A moment bootstrap for the Hubbard model on the square bilayer at n = 1

Spin-½ electrons move on an infinite two-dimensional lattice with sites A and B in each cell. Each cell's bonds, with the far end's cell offset in brackets, are of two types:
  α: A–A(1,0), B–B(1,0), A–A(0,1), B–B(0,1)
  β (between the layers): A–B
Each site has five bonds.

  H = −Σ_bonds t T_ij + Σ_sites (U/2) q_i²,

with T_ij = Σ_σ (c†_iσ c_jσ + h.c.) and q_i = n_i − 1. Here t = 1 and U = 2. There is n = 1 electron per site, and e is the ground-state energy per site. Which families of operators raise the lower bound on e most?

Bounds on e are rounded outwards (lower ones down, upper ones up). Gaps and percentages come from the rounded bounds.

For any operators O_a, the matrix ⟨O_a† O_b⟩ is positive semidefinite. The expectation values (moments) of a ground state averaged over the symmetries of H, particle–hole included, obey this. So the least energy of all symmetric moments that do, and that have the given density, is a lower bound, which a sum of squares certifies. Sites are named by position, so B10 is site B of cell (1,0). The equation of motion
  [c↑(A11), H] = −[c↑(A01) + c↑(A10) + c↑(B11) + c↑(A12) + c↑(A21)] + 2(n↓(A11) − ½) c↑(A11)
suggests which O to try.

Positive density matrices on single bonds, kept throughout, give e ≥ −4.5250. At that optimum the amplitudes g = ⟨c†_i↑ c_j↑⟩ around a site have Σg² = 5 × 0.4975² ≈ 1.238, above Pauli's limit ⟨n↑⟩(1 − ⟨n↑⟩) = 0.500 × 0.500 ≈ 0.250. Operators are taken from windows: those of radius 0 to 2, counted in bonds, around the sites A00 B00 A01 hold 3, 13 and 31 sites. Taking as O every c_i and c†_i in the largest window gives −1.8970. That optimum has Σg² = 5 × 0.1936² ≈ 0.187. The site is empty, spin up, spin down or doubly occupied with probabilities 0.0195, 0.4805, 0.4805 and 0.0195, for which Cauchy–Schwarz allows 0.4805(√0.0195 + √0.0195)² ≈ 0.037, so no state has these moments. Adding b_iσ = (2n_i,−σ − 1)c_iσ gives −1.5147. With windows of radius 0, 1 and 2 this bound is −3.6534, −1.6251 and −1.5147.

Upper bounds come from trial states. Uncorrelated sites, filled at random so as to minimize just the on-site terms, have energy 0. A Hartree–Fock state in a doubled cell (local spins up to 0.12, hardly any net spin) gives e ≤ −1.3414. Separate strips holding 4/5 of the bonds, in matrix-product states of bond dimension 50, give e ≤ −1.1392. A gap is the distance from a lower bound to −1.3414, relative to the energy 1.3414 gained over the uncorrelated sites.

Each round now tries every remaining family and keeps the best. One-site operators fill the window of radius 2, and the others that of radius 1, which has 18 bonds. Here a pair i, j is a bond; l is two bonds from i; S is the spin. Adjoints and all spin components are included. The 4-site ρ is the density matrix of the sites A00 B00 A01 B01. A ground state also has ⟨[H, O]⟩ = 0, which is tried for number-conserving O of low degree whose equation needs no new moments. Trials above a size limit were skipped. Each entry is the rise of the rounded lower bound, in percent of the distance 0.1733 from −1.5147 to the upper bound, and 0 stands for anything under 0.05.
family | new moments at first | round 1 | round 2 | round 3 | round 4 | round 5
{n_i, n_i², S_i, c†_i c_j} | 176 | 0 | 0 | 0 | 0 | 0.2
{c_i c_i, c_i c_j} | 67 | 0 | 0 | 0 | 0 | 0
q_i c_j | 91 | 1.5 | 0.3 | 0.3 | 0.2 | kept
S_i c_j | 122 | 5.2 | kept | kept | kept | kept
c†_i c_j c_j | 90 | 0.2 | 0.1 | 0.1 | 0.2 | not tried
S_i S_j | 62 | 0 | 0 | 0 | 0 | 0
q_i q_j | 25 | 0 | 0 | 0 | 0 | 0
S_i b_j | 122 | 2.3 | 0.9 | 2.5 | kept | kept
c_i c_l | 134 | 0 | 0 | 0 | 0 | 0
S_i c_l | 318 | 2.1 | 3.1 | kept | kept | kept
4-site ρ | 160 | 0 | 0.1 | 0 | 0.1 | 0.1
⟨[H, O]⟩ = 0 | 0 | no equations | no equations | no equations | no equations | no equations
Once S_i c_l is in, the gain from S_i b_j grows from 0.9% to 2.5%. Most of what q_i c_j offered in round 1 is also supplied by S_i c_j.

In the ladder each row adds to those above it. The last columns are some uncertified means at one optimum. Sums and limits use their unrounded values.
added | moments | largest matrix | seconds for this solve alone | lower bound | gap | q_i² | T_ij on α | T_ij on β | S_i·S_j on α | S_i·S_j on β | Σg² | its Cauchy–Schwarz limit
bonds only | 13 | 4 | <0.1 | −4.5250 | 237% | 0.450 | 1.990 | 1.990 | −0.412 | −0.412 | 1.238 | 0.248
c_i | 23 | 31 | <0.1 | −1.8970 | 41% | 0.039 | 0.774 | 0.774 | −0.721 | −0.721 | 0.187 | 0.037
b_i | 44 | 62 | <0.1 | −1.5147 | 13% | 0.348 | 0.753 | 0.713 | −0.263 | −0.257 | 0.174 | 0.227
S_i c_j | 166 | 98 | 0.2 | −1.5057 | 12% | 0.369 | 0.759 | 0.713 | −0.094 | −0.082 | 0.176 | 0.233
S_i c_l | 607 | 160 | 1 | −1.5003 | 12% | 0.378 | 0.759 | 0.723 | −0.083 | −0.079 | 0.177 | 0.235
S_i b_j | 986 | 196 | 2 | −1.4960 | 12% | 0.385 | 0.759 | 0.725 | −0.084 | −0.079 | 0.177 | 0.237
q_i c_j | 1254 | 232 | 4 | −1.4957 | 12% | 0.385 | 0.759 | 0.724 | −0.083 | −0.079 | 0.177 | 0.237
{n_i, n_i², S_i, c†_i c_j} | 1408 | 232 | 6 | −1.4954 | 11% | 0.386 | 0.760 | 0.724 | −0.082 | −0.078 | 0.177 | 0.237
all the others at once | 2206 | 268 | 15 | −1.4937 | 11% | 0.395 | 0.762 | 0.728 | −0.079 | −0.078 | 0.178 | 0.239
A spin with five neighbours has Σ_j S_i·S_j ≥ −1.75. In the row 'b_i', a site holds a spin with probability 0.652, which allows −1.141, yet the sum is −1.311. The later rows respect this to 0.01.

From the bound −1.4954 after round 5, leaving out c_i costs 0.2950; b_i costs 0.0711; S_i c_l costs 0.0083; S_i b_j costs 0.0041; S_i c_j costs 0.0027; q_i c_j costs 0.0006; {n_i, n_i², S_i, c†_i c_j} costs 0.0003.

The gap 0.1523 of the best bound splits among the terms of H by the difference of their uncertified means:
term | coefficient per site | mean in the bound | in the best trial state | part of the gap
q_i² | 1 | 0.3951 | 0.4721 | 0.077
T_ij on α bonds | −2 | 0.7624 | 0.7188 | 0.087
T_ij on β bonds | −0.5 | 0.7281 | 0.7518 | −0.012

Result: −1.4937 ≤ e ≤ −1.3414, a gap of 11%.